Necessary and sufficient conditions for the well e^(−r) − r e^(−3r) to bind

In the continuum in three dimensions, H = −∇² − g v(r) (ħ = 1, mass ½), with v(r) = e^(−r) − r e^(−3r). For angular momenta ℓ = 0, 1, 2, 3, 5, 7 and 8, bound the coupling at which the first bound state appears.

Bounds and their coefficients are rounded outwards (lower bounds down, sufficient couplings up). The table of lower bounds and the errors come from the printed numbers.

With t = ln r and λ = ℓ + ½, a sector binds exactly when some w(t), which stands for √r times the radial function, has ∫(w′² + λ²w²) dt < g∫q w² dt, where q = r²v. Hölder's inequality and the sharp Sobolev inequality on the line then require g^p I(p) ≥ C(2λ)^(2p−1), with I(p) = ∫q^p dt and C = p^p Γ(p)²/((p − 1)^(p−1) Γ(2p)) (Glaser–Martin–Grosse–Thirring). p = 1 is Bargmann's condition.

I(1) = ∫ [r e^(−r) − r²e^(−3r)] dr = 1 − 2/27 = 25/27 ≈ 0.925926, so g ≥ 54λ/25
I(5/4) = ∫ r^(3/2) (e^(−r) − r e^(−3r))^(5/4) dr ≈ 0.694917, so g ≥ 3.4499λ^(6/5)
I(3/2) = ∫ r²(e^(−r) − r e^(−3r))^(3/2) dr ≈ 0.534451, so g ≥ 3.8777λ^(4/3)
I(2) = ∫ [r³e^(−2r) − 2r⁴e^(−4r) + r⁵e^(−6r)] dr = 3/8 − 3/64 + 5/1944 = 5143/15552 ≈ 0.330697, so g ≥ 4.0159λ^(3/2)
I(3) = ∫ [r⁵e^(−3r) − 3r⁶e^(−5r) + 3r⁷e^(−7r) − r⁸e^(−9r)] dr = 40/243 − 432/15625 + 2160/823543 − 4480/43046721 ≈ 0.139480, so g ≥ 3.7234λ^(5/3)
I(4) = ∫ [r⁷e^(−4r) − 4r⁸e^(−6r) + 6r⁹e^(−8r) − 4r¹⁰e^(−10r) + r¹¹e^(−12r)] dr ≈ 0.0627877, so g ≥ 3.4278λ^(7/4)
I(6) = ∫ [r¹¹e^(−6r) − 6r¹²e^(−8r) + 15r¹³e^(−10r) − 20r¹⁴e^(−12r) + 15r¹⁵e^(−14r) − 6r¹⁶e^(−16r) + r¹⁷e^(−18r)] dr ≈ 0.0139392, so g ≥ 3.0413λ^(11/6)
p → ∞ is Hardy's bound. q peaks at r ≈ 2.10, where dq/dr = 3r²(r − 1)e^(−3r) − r(r − 2)e^(−r) vanishes, and q ≤ 0.52303 gives g ≥ 1.9119λ².

The resulting lower bounds on g are:
ℓ | p = 1 | 5/4 | 3/2 | 2 | 3 | 4 | 6 | ∞
0 | 1.08 | 1.501 | 1.538 | 1.41 | 1.17 | 1.01 | 0.853 | 0.477
1 | 3.24 | 5.61 | 6.65 | 7.37 | 7.31 | 6.96 | 6.39 | 4.30
2 | 5.40 | 10.3 | 13.1 | 15.8 | 17.146 | 17.03 | 16.31 | 11.9
3 | 7.56 | 15.5 | 20.6 | 26.2 | 30.04 | 30.699 | 30.23 | 23.4
5 | 11.8 | 26.6 | 37.6 | 51.7 | 63.8 | 67.7 | 69.245 | 57.8
7 | 16.2 | 38.7 | 56.9 | 82.4 | 106 | 116.5 | 122.27 | 107
8 | 18.3 | 44.9 | 67.2 | 99.5 | 131 | 145 | 153.8 | 138

As v never rises, the s wave also needs √g ∫√v dr ≥ π/2 (Calogero–Cohn), and ∫√v dr ≈ 1.91702 gives g ≥ 0.67. Martin's s-wave condition is g² ∫v dr ∫r²v dr ≥ 1. Here ∫v dr = 1 − 1/9 = 8/9 ≈ 0.888889 and ∫r²v dr = 2 − 2/27 = 52/27 ≈ 1.92593, so g ≥ 0.76.

Any trial w gives a sufficient coupling, the left side's integral over the right's. Calogero's has a kink at r = R, and the Sobolev optimizers are smooth.
ℓ = 0: √min(r/R, R/r) with R = 1.9 gives 1/0.55935, or 1.79. √sech(ln(r/1.8)) gives (3π/8)/0.758211, or 1.5538.
ℓ = 1: min(r/R, R/r)^(3/2) with R = 2 gives 3/0.29381, or 10.22. sech(3 ln(r/1.9)/2) gives 4/0.530526, or 7.540.
ℓ = 2: min(r/R, R/r)^(5/2) with R = 2.1 gives 5/0.19370, or 25.9. sech²(5 ln(r/2)/4) gives 8/0.463991, or 17.242.
ℓ = 3: min(r/R, R/r)^(7/2) with R = 2.1 gives 7/0.14321, or 48.9. sech³(7 ln(r/2)/6) gives (64/5)/0.415959, or 30.773.
ℓ = 5: min(r/R, R/r)^(11/2) with R = 2.1 gives 11/0.093376, or 117.9. sech⁵(11 ln(r/2)/10) gives (512/21)/0.351689, or 69.326.
ℓ = 7: min(r/R, R/r)^(15/2) with R = 2.1 gives 15/0.069042, or 218. sech⁸(15 ln(r/2)/16) gives (98304/2431)/0.327847, or 123.35.
ℓ = 8: min(r/R, R/r)^(17/2) with R = 2.1 gives 17/0.061052, or 279. sech⁸(17 ln(r/2.1)/16) gives (32768/715)/0.294011, or 155.88.

A validated node count gives the true thresholds, and relative errors are measured from the middle of its interval. The table has them for the better upper bound and for the best finite p above. Its last columns share out the latter's loss, unless that is negligible, between the two inequalities, in the true state (uncertified).
ℓ | between | upper bound's error | p | its error | Hölder's share | Sobolev's
0 | 1.55070 and 1.55071 | 0.20% | 3/2 | 0.82% | 82% | 18%
1 | 7.4825 and 7.4826 | 0.77% | 2 | 1.5% | 65% | 35%
2 | 17.2110 and 17.2111 | 0.18% | 3 | 0.38% | 70% | 30%
3 | 30.7519 and 30.7520 | 0.068% | 4 | 0.17% | 72% | 28%
5 | 69.2914 and 69.2915 | 0.050% | 6 | 0.067% | 71% | 29%
7 | 123.119 and 123.120 | 0.19% | 6 | 0.69% | 55% | 45%
8 | 155.767 and 155.768 | 0.072% | 6 | 1.3% | 54% | 46%